A sum of squares for an Ising model with transverse fields on some sites on a star with four arms

Each site has a spin ½ with Pauli matrices X, Y, Z, and a string is a product of these. Enclose the lowest eigenvalue E₀ of
  (a) H = 2Z₁Z₂ + 2Z₁Z₃ + 2Z₁Z₄ + 2Z₁Z₅ − X₁ − 4X₂ − 4X₄
  (b) H = Z₁Z₂ + Z₁Z₃ + Z₁Z₄ + Z₁Z₅ − X₁
  (c) H = 2Z₁Z₂ + 2Z₁Z₃ + Z₁Z₄ + Z₁Z₅ − X₁ − 3X₂ − 4X₄

Bounds are rounded outwards (lower ones down, upper ones up). Unless stated otherwise, percentages come from the rounded numbers as printed.

(a) Giving each term its own lowest eigenvalue, E₀ ≥ −17. The aim is to write the energy as a constant plus squares A†A, whose means cannot be negative. H is unchanged by the site permutations (2 4) and (3 5). Average the ground state over the group that these generate, and write ≃ between operators that then have equal means. Then H ≃ 4Z₁Z₂ + 4Z₁Z₃ − X₁ − 8X₂. In A†A, two strings with real coefficients leave a cross term only if they commute, and a relative factor i reverses that. Take
  A₁ = 4 + 9Z₁Z₄ − 8iZ₁Y₄
    A₁†A₁ = 161 + 72Z₁Z₄ − 144X₄ ≃ 161 + 72Z₁Z₂ − 144X₂
  A₂ = 4 + 4Z₁Z₅ − iY₁Z₅
    A₂†A₂ = 33 + 32Z₁Z₅ − 8X₁ ≃ 33 + 32Z₁Z₃ − 8X₁
Let W = 4A₁†A₁ + 9A₂†A₂, and compare it with the energy term by term:
operator | coefficient in W | in 72H
Z₁Z₂ | 4·72 = 288 | 288
Z₁Z₃ | 9·32 = 288 | 288
X₁ | 9·(−8) = −72 | −72
X₂ | 4·(−144) = −576 | −576
1 | 4·161 + 9·33 = 941 | 0
So 72H ≃ W − 941. As ⟨W⟩ ≥ 0, E₀ ≥ −941/72 ≥ −13.0695.

For an upper bound, take these blocks side by side (unnormalized, with Z = 1 on ↑):
  7|↑↓↓⟩ + |↓↓↓⟩ on sites 1, 3 and 5, with ⟨X₁⟩ = 7/25, ⟨Z₁⟩ = 24/25, ⟨Z₁Z₃⟩ = ⟨Z₁Z₅⟩ = −24/25
  2|↑⟩ + 3|↓⟩ on site 2, with ⟨X₂⟩ = 12/13, ⟨Z₂⟩ = −5/13
  2|↑⟩ + 3|↓⟩ on site 4, with ⟨X₄⟩ = 12/13, ⟨Z₄⟩ = −5/13
A term's mean is the product of its parts' means in the blocks. This gives ⟨H⟩ = 2·(24/25)·(−5/13) + 2·(−24/25) + 2·(24/25)·(−5/13) + 2·(−24/25) − 7/25 − 4·(12/13) − 4·(12/13) = −4219/325 ≤ −12.9815.

Hence −13.0695 ≤ E₀ ≤ −12.9815, a gap of 0.68% of the trial energy's depth below the spectrum's mean (at 0). Numerically (uncertified) E₀ ≈ −13.0437, so the upper bound has 71% of the slack. Of the unrounded lower bound's slack in the ground state, in shares rounded to add up, the squares in turn hold 43%, 57%.

(b) Term by term, E₀ ≥ −5. H is unchanged by the site permutations (2 3 4 5) and (2 3). Average the ground state over the group that these generate, and write ≃ between operators that then have equal means. Then H ≃ 4Z₁Z₂ − X₁. Take
  A₁ = 1 − 4X₁ + 4iY₁Z₃
    A₁†A₁ = 33 − 8X₁ + 32Z₁Z₃ ≃ 33 − 8X₁ + 32Z₁Z₂
Let W = A₁†A₁:
operator | in W | in 8H
Z₁Z₂ | 32 | 32
X₁ | −8 | −8
1 | 33 | 0
So 8H ≃ W − 33. Thus E₀ ≥ −33/8 = −4.125.

For an upper bound, take these blocks side by side:
  |↑↑↑⟩ + 7|↓↑↑⟩ on sites 1, 3 and 4, with ⟨X₁⟩ = 7/25, ⟨Z₁⟩ = ⟨Z₁Z₃⟩ = ⟨Z₁Z₄⟩ = −24/25
  |↑⟩ on site 2, with ⟨Z₂⟩ = 1
  |↑⟩ on site 5, with ⟨Z₅⟩ = 1
This gives ⟨H⟩ = −24/25 − 24/25 − 24/25 − 24/25 − 7/25 = −4.12.

Hence −4.125 ≤ E₀ ≤ −4.12, a gap of 0.12% of the trial energy's depth below the spectrum's mean (at 0). Numerically E₀ ≈ −4.12311, so the upper bound has 62% of the slack.

(c) Term by term, E₀ ≥ −14. Take
  A₁ = 4 + 2Z₁Z₂ − 3X₂
    A₁² = 29 + 16Z₁Z₂ − 24X₂
  A₂ = 4 − 4X₄ + iZ₁Y₄
    A₂†A₂ = 33 − 32X₄ + 8Z₁Z₄
  A₃ = 5 + 6Z₁Z₃ − 3X₁ + iY₁Z₅ + 2Z₃Z₅
    A₃†A₃ = 75 + 60Z₁Z₃ − 30X₁ + 20Z₃Z₅ + 30Z₁Z₅
Let W = 15A₁² + 15A₂†A₂ + 4A₃†A₃:
operator | in W | in 120H
Z₁Z₂ | 15·16 = 240 | 240
Z₁Z₃ | 4·60 = 240 | 240
Z₁Z₄ | 15·8 = 120 | 120
Z₁Z₅ | 4·30 = 120 | 120
X₁ | 4·(−30) = −120 | −120
X₂ | 15·(−24) = −360 | −360
X₄ | 15·(−32) = −480 | −480
Z₃Z₅ | 4·20 = 80 | 0
1 | 15·29 + 15·33 + 4·75 = 1230 | 0
So 120H = W − 1230 − 80Z₃Z₅. As ⟨W⟩ ≥ 0 and no string's mean exceeds 1 in size, E₀ ≥ (−1230 − 80)/120 = −131/12 ≥ −10.9167.

For an upper bound, take these blocks side by side:
  |↑↑↑⟩ + |↑↓↑⟩ + 7|↓↑↑⟩ + 4|↓↓↑⟩ on sites 1, 2 and 3, with ⟨X₁⟩ = 22/67, ⟨Z₁⟩ = ⟨Z₁Z₃⟩ = −63/67, ⟨X₂⟩ = 58/67, ⟨Z₁Z₂⟩ = −33/67
  4|↑⟩ + 3|↓⟩ on site 4, with ⟨X₄⟩ = 24/25, ⟨Z₄⟩ = 7/25
  |↑⟩ on site 5, with ⟨Z₅⟩ = 1
This gives ⟨H⟩ = 2·(−33/67) + 2·(−63/67) + (−63/67)·(7/25) − 63/67 − 22/67 − 3·(58/67) − 4·(24/25) ≤ −10.8346.

Hence −10.9167 ≤ E₀ ≤ −10.8346, a gap of 0.76% of the trial energy's depth below the spectrum's mean (at 0). Numerically E₀ ≈ −10.8605, so the lower bound has 68% of the slack. The squares hold 56%, 7%, 37%, and the leftover terms 0%.